Is there a bond in the 5fπ state of LiH³⁺?

An electron in ℝ³ has H = −½Δ − 3/r_A − 1/r_B in atomic units, with A and B fixed R apart. In ξ = (r_A+r_B)/R and η = (r_B−r_A)/R, the level that becomes 5f in the united atom, 5fπ, has axial angular momentum m = 1, one node in ξ and 2 nodes in η. With its energy E(R), does W = E + 3/R have a well, or dip under its limit at infinite R?

Bounds are rounded outwards (lower ones down, upper ones up), with distances after "good to" rounded up. The percentage and the limit on t come from the printed numbers, and are rounded down.

3pπ, 4dπ and 5fπ never cross, so at large R they end at −1/2 (n = 3 on A), −9/32 (n = 4 on A) and −9/50 (n = 5 on A), 5fπ with parabolic numbers n₁ = 1, n₂ = 2. There W ≈ −9/50 + 2/R − 5/(2R²) + 25/R³ (uncertified), which repels at long range through the charges 1 and 2 of the fragments.

With E = −2p²/R², 2r_Ar_B(H−E) is the sum of X = −∂(ξ²−1)∂ + 1/(ξ²−1) + p²(ξ²−1) − 4Rξ on ξ > 1 and Y = −∂(1−η²)∂ + 1/(1−η²) + p²(1−η²) − 2Rη on |η| < 1. X's second eigenvalue α and Y's third β grow with p and cancel at the level, so 5fπ lies above a trial energy exactly when α + β > 0 there. On Laguerre and Legendre series, X and Y are diagonal plus a sum of squares. Dropping the squares beyond a cut gives exact floors under α and β, and zeroing the coefficients beyond it gives ceilings. At R = 110, cuts at N Laguerre and L Legendre terms give:
N | L | W ≥ | W ≤ | above −9/50?
3 | 16 | −0.3161 | −0.1353 | undecided
3 | 18 | −0.1991 | −0.1480 | undecided
3 | 20 | −0.1814 | −0.1562 | undecided
3 | 23 | −0.1656 | −0.1611 | yes
3 | 26 | −0.1623 | −0.1619 | yes
3 | 29 | −0.1621 | −0.1620 | yes

By the virial theorem the product RE falls as R grows, with slope −⟨−½Δ⟩. So a floor under E at R keeps W ≥ −9/50 inwards as far as (RE + 3)/(−9/50). From R = 120:
E(120) ≥ −0.189, so RW ≥ 120×(−0.189) + 3 = −19.68, good to 110.
E(110) ≥ −0.19, so RW ≥ 110×(−0.19) + 3 = −17.9, good to 100.
E(100) ≥ −0.191, so RW ≥ 100×(−0.191) + 3 = −16.1, good to 90.
E(90) ≥ −0.192, so RW ≥ 90×(−0.192) + 3 = −14.28, good to 80.
E(80) ≥ −0.193, so RW ≥ 80×(−0.193) + 3 = −12.44, good to 70.
E(70) ≥ −0.195, so RW ≥ 70×(−0.195) + 3 = −10.65, good to 60.
E(60) ≥ −0.198, so RW ≥ 60×(−0.198) + 3 = −8.88, good to 50.
E(50) ≥ −0.201, so RW ≥ 50×(−0.201) + 3 = −7.05, good to 40.
E(40) ≥ −0.207, so RW ≥ 40×(−0.207) + 3 = −5.28, good to 30.
E(30) ≥ −0.216, so RW ≥ 30×(−0.216) + 3 = −3.48, good to 20.
E(20) ≥ −0.234, so RW ≥ 20×(−0.234) + 3 = −1.68, good to 10.
E(10) ≥ −0.289, so RW ≥ 10×(−0.289) + 3 = 0.11, which isn't negative.
These 12 steps (90 ms) prove W ≥ −9/50 for all R ≤ 120. They exclude neither a well above −9/50 nor one beyond 120. The 2/R alone would allow steps of 2/(9/50) ≈ 11.1; the first is 10, and the shortest but the last 10.

At R = 110, E ≤ −0.18927 lies at least 0.00927 under −9/50, which is at least 33.9% of the repulsion 3/110. Multiplying both charges by t and dividing R by t multiplies E by t² and the repulsion by t³, so 5fπ would dip under its limit for t < 0.339.